Ground-state bootstrap of two coupled Kerr oscillators with one-photon driving

Bosonic modes a and b have, with no cut-off on the number of quanta,
  H = a†²a² − 2a†a + b†²b² − 2(b† + b) + 2(a†b + b†a).
Bound its lowest eigenvalue E₀ on both sides.

Bounds, including derived ones, are rounded outwards (lower ones down, upper ones up). Widths and growth factors come from the printed numbers, and keep two significant digits.

Means are taken in a ground state, averaged over complex conjugation, so they are real. The equations of motion are
  [a, H] = 2a†a² − 2a + 2b
  [b, H] = 2b†b² + 2a − 2
Stationarity, ⟨[O, H]⟩ = 0, gives
  O = a: 2⟨a†a²⟩ − 2⟨a⟩ + 2⟨b⟩ = 0
  O = b: 2⟨b†b²⟩ + 2⟨a⟩ − 2 = 0
  O = a²: 4⟨a†a³⟩ − 2⟨a²⟩ + 4⟨ab⟩ = 0
  O = a†b: −2⟨a†b†a²⟩ + 2⟨b†²ab⟩ + 2⟨a†a⟩ + 2⟨b†a⟩ − 2⟨b†b⟩ − 2⟨a⟩ = 0
  O = ab: 2⟨a†a²b⟩ + 2⟨b†ab²⟩ + 2⟨a²⟩ − 2⟨ab⟩ + 2⟨b²⟩ − 2⟨a⟩ = 0
No operator lowers the ground energy, so ⟨O†[H, O]⟩ ≥ 0:
  O = a: −2⟨a†²a²⟩ + 2⟨a†a⟩ − 2⟨b†a⟩ ≥ 0
  O = a†: 2⟨a†²a²⟩ + 2⟨a†a⟩ + 2⟨b†a⟩ − 2 ≥ 0
  O = b: −2⟨b†²b²⟩ − 2⟨b†a⟩ + 2⟨b⟩ ≥ 0
  O = b†: 2⟨b†²b²⟩ + 2⟨b†a⟩ + 4⟨b†b⟩ − 2⟨b⟩ ≥ 0
  O = a†a: −2⟨b†a⟩ ≥ 0
  O = a†b: 2⟨a†²b†a²b⟩ − 2⟨a†b†²ab²⟩ − 2⟨a†b†a²⟩ + 2⟨a†b†ab⟩ + 2⟨b†²ab⟩ − 2⟨b†²b²⟩ + 2⟨a†ab⟩ − 2⟨b†a⟩ − 2⟨b†b⟩ + 2⟨b⟩ ≥ 0

For a short certificate, H equals −11.76 + v†Gv, where the positive pivots of G's Gaussian elimination show that it is a sum of squares:
  v = (b†b, a†a, b, a, b†, a†, 1), G = [1, 0, 0.6255, 0.2731, −0.6255, −0.2731, −2.032; 0, 1, −0.274, −0.4344, 0.274, 0.4344, −2.33; 0.6255, −0.274, 2.4799, 1.656, 0, 0.0003, −1.696; 0.2731, −0.4344, 1.656, 1.3168, −0.0003, 0, 0.023; −0.6255, 0.274, 0, −0.0003, 0.5841, 0.344, 0.3215; −0.2731, 0.4344, 0.0003, 0, 0.344, 0.3432, −0.4574; −2.032, −2.33, −1.696, 0.023, 0.3215, −0.4574, 10.8327], pivots ≈ 1.0, 1.0, 2.0, 0.13, 0.0041, 0.0030, 0.054
So E₀ ≥ −11.76.

By themselves, squares O†O with O above degree 2 add nothing, since their leading terms can't cancel. They count in the rows that impose both ⟨O†O⟩ ≥ 0 and ⟨O†[H, O]⟩ ≥ 0. The table has the least and greatest ⟨H⟩ that the constraints allow, for all O up to a degree, from exactly checked semidefinite duals. The width between them is relative to 1.67, the best upper bound's gain over the best coherent state, whose energy is about −9.718.

constraints | free moments | lower | upper | width | seconds
squares only | 37 | −11.398 | none | — | 0.03
both, degree 2 | 51 | −11.398 | −8.57 | 1.7 | 0.1
both, degree 3 | 120 | −11.387205 | −11.3796 | 0.0046 | 2
both, degree 4 | 228 | −11.38716527 | −11.38716496 | 1.9×10⁻⁷ | 23

A trial state with 30 oscillator states a mode gives E₀ ≤ −11.38716526. With constraints left out at degree 3, each bound's distance from the opposite end of the best interval, [−11.38716527, −11.38716526], grows by the factor in brackets:

restriction | lower | upper
O above degree 2 only annihilates | −11.3942 (×180) | −9.72 (×220)
O above degree 2 has at most one creation operator | −11.3896 (×61) | −11.01 (×50)
no O above degree 2 mixes modes | −11.3887 (×39) | −11.08 (×41)
⟨O†[H, O]⟩ ≥ 0 only to degree 2, stationarity kept | −11.38779 (×16) | −11.10 (×38)
⟨O†O⟩ only to degree 2 | −11.3922 (×130) | −11.292 (×13)

With ⟨H⟩ at most the trial state's energy, the constraints bound other means, beside uncertified values.

mean of | certified at degree 3 | an optimum with squares only
a†a | [2.30631, 2.30647] | 2.31
b†b | [2.01652, 2.01659] | 2.02
a†²a² | [3.80903, 3.80968] | 3.80
a† + a | [−2.74351, −2.74333] | −2.73
a†² + a² | [2.66906, 2.66930] | 2.63
a†b + b†a | [−4.14174, −4.14148] | −4.14
a†b† + ab | [−3.16526, −3.16499] | −3.14
a†b†ab | [4.28292, 4.28327] | 4.29

The best coherent state, rounded to a = −1.4 and b = 1.3, gives E₀ ≤ −9.702. The ratio ⟨a†²a²⟩/⟨a†a⟩² is in [0.7160, 0.7163], so the number distribution is narrower than Poisson's. The variance of a + a† is in [0.7548, 0.7564], below the vacuum's 1. The covariance of a†a and b†b is negative, in [−0.36829, −0.36745].